Relaxation rate of a facilitated spin chain with additive rates

In equilibrium the sites of an infinite chain independently hold 0 or 1, with probabilities 1/5 and 4/5. Site i is redrawn at a rate equal to the number of the sets {i − 1, i + 1}, {i − 1, i + 3}, {i + 1, i + 2} and {i + 2, i + 3} that hold only 1's. Bound the generator's gap Δ.

All bounds are rounded outwards (lower ones down, upper ones up). The percentage width comes from the printed bounds, as does the percentage after “at least”, which is rounded down.

Minus the generator is H = Σhᵢ, where hᵢ = g(1 − average over site i), and the rate g depends on the context, which is written with a dot for that site. A site with 111 on its right is always mobile, so that string can spread to free any site, and only constants are invariant.

On 2 free sites (in parentheses) between fixed ones, the slowest blocks of H are
0(00,01)011 (and 3 more with this spectrum): [[4,−4], [−1,1]]/5, eigenvalues 0, 1
0(00,01,10,11)110 (and 1 more with this spectrum): [[8,−4,−4,0], [−1,9,0,−8], [−1,0,9,−8], [0,−2,−2,4]]/5, characteristic polynomial x(5x − 9)(5x² − 21x + 20), eigenvalues 0, (21 − √41)/10, 9/5, (21 + √41)/10
0(00,01,10,11)111 (and 1 more with this spectrum): [[12,−8,−4,0], [−2,10,0,−8], [−1,0,17,−16], [0,−2,−4,6]]/5, characteristic polynomial x(25x³ − 225x² + 628x − 540), eigenvalues 0, 1.70, 2.87, 4.43
0(01,10,11)100 (and 1 more with this spectrum): [[4,0,−4], [0,4,−4], [−1,−1,2]]/5, eigenvalues 0, 4/5, 6/5
0(01,10,11)101 (and 1 more with this spectrum): [[4,0,−4], [0,8,−8], [−1,−2,3]]/5, characteristic polynomial x(25x² − 75x + 48), eigenvalues 0, (15 − √33)/10, (15 + √33)/10
1(01,10,11)101: [[8,0,−8], [0,8,−8], [−2,−2,4]]/5, eigenvalues 0, 8/5, 12/5

On 3 free sites, the slowest blocks of H are
0(001,010,011,101,110,111)100: [[8,0,−4,−4,0,0], [0,4,−4,0,0,0], [−1,−1,10,0,0,−8], [−1,0,0,9,0,−8], [0,0,0,0,4,−4], [0,0,−2,−2,−1,5]]/5, characteristic polynomial x(625x⁵ − 5000x⁴ + 15025x³ − 21170x² + 13960x − 3456), eigenvalues 0, 0.697, 0.912, 1.53, 1.96, …
0(010,011,101,110,111)001: [[4,−4,0,0,0], [−1,5,0,0,−4], [0,0,4,0,−4], [0,0,0,4,−4], [0,−1,−1,−1,3]]/5, characteristic polynomial x(5x − 4)(125x³ − 400x² + 395x − 116), eigenvalues 0, 0.535, 4/5, 1.13, 1.54
0(010,011,100,101,110,111)011: [[8,−8,0,0,0,0], [−2,6,0,0,0,−4], [0,0,8,−4,−4,0], [0,0,−1,9,0,−8], [0,0,−1,0,9,−8], [0,−1,0,−2,−2,5]]/5, characteristic polynomial x(5x − 9)(125x⁴ − 900x³ + 2265x² − 2306x + 768), eigenvalues 0, 0.653, 1.49, 9/5, 2.23, …

A short certificate, checked exactly, is M = 0.15{h₁,h₂} + 0.2{h₂,h₃} + 0.65{h₃,h₄} + 0.38{h₁,h₃} + 0.62{h₂,h₄} + {h₁,h₄} + ΣᵢΣ_P aᵢ(P) g(P) Pᵢ ≥ 0, where h = Σg(P) P, with one projector P for each context:
context | g | a₁, a₂, a₃, a₄ | g − Σa
0·011 | 1 | 0.7, −0.25, −0.23, 0.58 | 0.2
0·110 | 1 | 0.35, 0.48, 0.07, −0.1 | 0.2
0·111 | 2 | 0.45, 0.65, 0.65, 0.05 | 0.2
1·001 | 1 | 0.36, 0.01, 0.1, 0.33 | 0.2
1·011 | 2 | 1.66, −0.2, −0.35, 0.69 | 0.2
1·100 | 1 | 0.15, 0.1, 0.15, 0.4 | 0.2
1·101 | 2 | 0.7, −0.1, 0.4, 0.8 | 0.2
1·110 | 2 | 0.05, 0.05, 0.32, 1.38 | 0.2
1·111 | 4 | −0.02, 0.3, 0.93, 2.59 | 0.2
The anticommutators have total weight 1 at each distance up to 3, as in H², and farther terms commute and have products ≥ 0. So the translates of M add up to at most H² − 0.2H, and Δ ≥ 0.2.

Upper bounds. A test function Σₓe^(ikx)uₓ gives Δ ≤ f/S, its Dirichlet form over its variance, per site. Below, [w] is 1 where the string w occurs and 0 elsewhere. For u = [000000] at k = 0, f sums probability × rate × |change|² over one direction of each move that contributes: 00000(1→0)011 64/1953125 × 1/5 × 4; 00000(1→0)110 64/1953125 × 1/5 × 1; 00000(1→0)111 256/1953125 × 2/5 × 1; 10000(1→0)011 256/1953125 × 1/5 × 1. S is the Fourier sum of the covariances at all distances, and both come from unrounded values. The best few distinct bounds from each length of string, with k the best multiple of π/2 or π/3 for each u:
u | mean | covariance at distance 0, 1, … | k | S | f | Δ ≤
[0] | 1/5 | 4/25 | 0 | 4/25 | 256/625 | 64/25
[00] | 1/25 | 24/625, 4/625 | 0 | 32/625 | 0.090112 | 44/25
[01] | 4/25 | 84/625, −16/625 | π | 116/625 | 0.483 | 2.61
[000] | 1/125 | 124/15625, 24/15625, 4/15625 | 0 | 36/3125 | 1408/78125 | 352/225
[100] | 4/125 | 484/15625, −16/15625, −16/15625 | π/2 | 516/15625 | 0.073728 | 96/43
[0000] | 1/625 | 0.00160, 0.000317, 24/390625, 4/390625 | 0 | 928/390625 | 1088/390625 | 34/29
[00000] | 1/3125 | 0.000320, 0.0000639, 0.0000127, 2.46×10⁻⁶, … | 0 | 0.000479 | 0.000557 | 1.17
[000000] | 1/15625 | 0.0000640, 0.0000128, 2.56×10⁻⁶, 5.08×10⁻⁷, … | 0 | 23424/244140625 | 1088/9765625 | 425/366
Optimizing u on 2, 3, 7, 9 sites (2, 4, 64, 256 parameters, 0.5 s) gives Δ ≤ 1.68, 1.40, 0.753, 0.696 at k = 0.

Lower bounds. Let εₘ be the least nonzero level of m consecutive terms with the worst fixed boundary. Terms more than 3 apart commute, so their products are ≥ 0, and ‖h‖ ≤ 4. Squaring the block and adding its translates, as Knabe did, then gives Δ ≥ (mεₘ − 3² × 4)/(m − 3), which no length below makes positive. More flexibly, a semidefinite program makes Σᵢⱼhᵢhⱼ/(m − |i − j|) − γΣhᵢ/m + Y⊗1 − 1⊗Y ≥ 0 on the block, where Y acts on the excited states of m − 1 terms, within each class of strings that they connect. Over all translates Y cancels and only distant products are missing, so H² ≥ γH and Δ ≥ γ.
m | largest matrix | εₘ ≥ | that boundary | unknowns in Y | γ | seconds
4 | 16 | 0.5353 | 0…010 | 243 | 0.287 | 0.3
5 | 32 | 0.5212 | 1…011 | 1073 | 0.551 | 1
6 | 64 | 0.4050 | 0…011 | 4497 | 0.569 | 23
7 | 128 | 0.4413 | 0…011 | – | not run | 0.09
8 | 256 | 0.4340 | 0…011 | – | not run | 0.3

What mattered at m = 5. Each version of that inequality is limited by a worst block state (uncertified), whose products at distance 0, 1, … add up to about the best γ, in units of its energy. With Y = 0 it has 30, 24, 20, 15, 11% of its energy on successive terms, whereas Y forces equal shares.
version | % of its energy in the leading contexts | products by distance | γ
Y = 0 | 0·111: 41, 0·011: 29, 1·111: 23, 0·110: 3, the rest: 4 | 2.146, 0.218, −1.551, −0.991, 0.007 | none
no products beyond distance 3 | 0·111: 28, 0·011: 28, 1·111: 12, 1·001: 11, the rest: 21 | 1.749, 0.123, −0.815, −0.545 | 0.511
full | 0·111: 31, 0·011: 29, 1·111: 12, 1·001: 7, the rest: 21 | 1.776, 0.118, −0.861, −0.497, 0.015 | 0.551

So 0.569 ≤ Δ ≤ 0.696, a width of 18% of the upper bound. The level ε₈ ≤ 0.4341, with 2, 6, 8, <1, 56, ≈0, ≈0, 28% of its energy on successive terms, lies at least 23% below Δ: the ends put it inside the bulk gap.